Ground-state energy in the plane of matter with the image-screened repulsion 1/r − 1/√(r² + 0.04)

Identical classical particles lie in the plane at mean density 1, with the pair energy v(r) = 1/r − 1/√(r² + 0.04). Bound e₀, the infimum of the energy per particle e over all periodic configurations, with any cell and any number of particles in it.

Bounds are rounded outwards (lower ones down, upper ones up). Gaps come from the printed bounds.

The potential is a mixture of Gaussians, v = ∫ exp(−τr²) dμ with dμ = (1 − exp(−0.04τ)) dτ/√(πτ). Each is positive and has a positive transform, so it contributes at least the larger of 0 and [(π/τ) − 1]/2. So split v at τ = π into the narrow part s and the wide part w, with ŵ(k) = ∫₀^π (π/τ) exp(−π²k²/τ) dμ. Poisson summation gives
e = b + ½ Σ n s(r) + ½ Σ m ŵ(k),
where n is the mean number of partners at distance r, m ≥ 0 is the Bragg intensity at |k| > 0 (1 for each reciprocal vector of a lattice), and transforms use exp(−2πik·x). Both sums are nonnegative, as in Onsager's argument, so e₀ ≥ b = [ŵ(0) − w(0)]/2 ≈ (0.246193 − 0.0807098)/2, which rounds down to 0.0827416.

Crystals, with both sums taken over all shells and their tails bounded:
crystal | first two r (n) | ½ Σ n s | first two k (m) | ½ Σ m ŵ | e, at most
triangular | 1.075 (6), 1.861 (6) | 0.0028645 | 1.075 (6), 1.861 (6) | 0.0019418 | 0.087548
square | 1 (4), 1.414 (4) | 0.003703 | 1 (4), 1.414 (4) | 0.002407 | 0.088852
kagome | 0.931 (4), 1.612 (4) | 0.006478 | 0.62 (0.67), 1.075 (0.67) | 0.005858 | 0.095078
honeycomb | 0.877 (3), 1.52 (6) | 0.0075102 | 0.76 (1.5), 1.316 (6) | 0.0051534 | 0.095406
Carried to more digits, the first has e ≤ 0.087547973964.

The sums can't both be small. For any radial Schwartz function g, Σ n g(r) − Σ m ĝ(k) = ĝ(0) − g(0), so g ≤ s and ĝ ≥ −ŵ give Cohn and Kumar's bound e₀ ≥ b + [ĝ(0) − g(0)]/2. One shell, the same in r and k, satisfies this identity for every cubic in x = πr² times e⁻ˣ if 2x² − 9x + 6 = 0 and n = m = eˣ/(2x − 1). The larger root is x = 3.686, so r = 1.0832 and n = 6.260. A cubic can thus gain at most (6.260/2)(0.0008849 + 0.0006028), which rounds up to 0.00466. With x = πr² and y = πk², the transform takes x, x², x³ times e⁻ˣ to 1 − y, 2 − 4y + y², 6 − 18y + 9y² − y³ times e⁻ʸ. So
g = (0.004048 + 0.005438x + 0.006776x² − 0.001615x³) e⁻ˣ has
ĝ = (0.013348 − 0.003472y − 0.007759y² + 0.001615y³) e⁻ʸ.
Interval arithmetic proves both inequalities for this pair, which gains 0.00465: e₀ ≥ 0.08739.

Optimized polynomials, verified in the same way. Gaps are relative to the upper bound. The shells (uncertified) are the first with a weight over 0.001 in the relaxed optimum, the cheapest n, m ≥ 0 that obey Poisson's formula to that degree. No configuration need have them.
degree | r (n) | k (m) | lower bound | gap | seconds
3 | 1.083 (6.26) | 1.083 (6.26) | 0.087398 | 0.17% | 0.06
7 | 1.075 (6.03), 1.92 (9.31) | 1.076 (6.03), 1.92 (9.31) | 0.0875330 | 0.017% | 0.1
11 | 1.075 (6.01), 1.884 (7.32) | 1.075 (6.01), 1.884 (7.32) | 0.08754348 | 0.0051% | 0.2
19 | 1.075 (6), 1.861 (6) | 1.075 (6), 1.861 (6) | 0.0875479644 | 1.1×10⁻⁵% | 0.2
31 | 1.075 (6), 1.861 (6) | 1.075 (6), 1.861 (6) | 0.087547973942 | 2.5×10⁻⁸% | 0.4
So 0.087547973942 ≤ e₀ ≤ 0.087547973964.

With the g of degree 31, Σ n (s − g) is at most twice the gap of 2.2×10⁻¹¹ in any configuration at least as good as the best crystal here. For r ≤ 0.85, s − g ≥ 0.0027, so a particle averages at most 1.7×10⁻⁸ partners there, where an ideal gas has 2.3. For r ≤ 0.95, s − g ≥ 0.00052, so a particle averages at most 8.5×10⁻⁸ partners there, where an ideal gas has 2.8. For 1.25 ≤ r ≤ 1.55, s − g ≥ 8.5×10⁻⁵, so a particle averages at most 5.2×10⁻⁷ partners there, where an ideal gas has 2.6.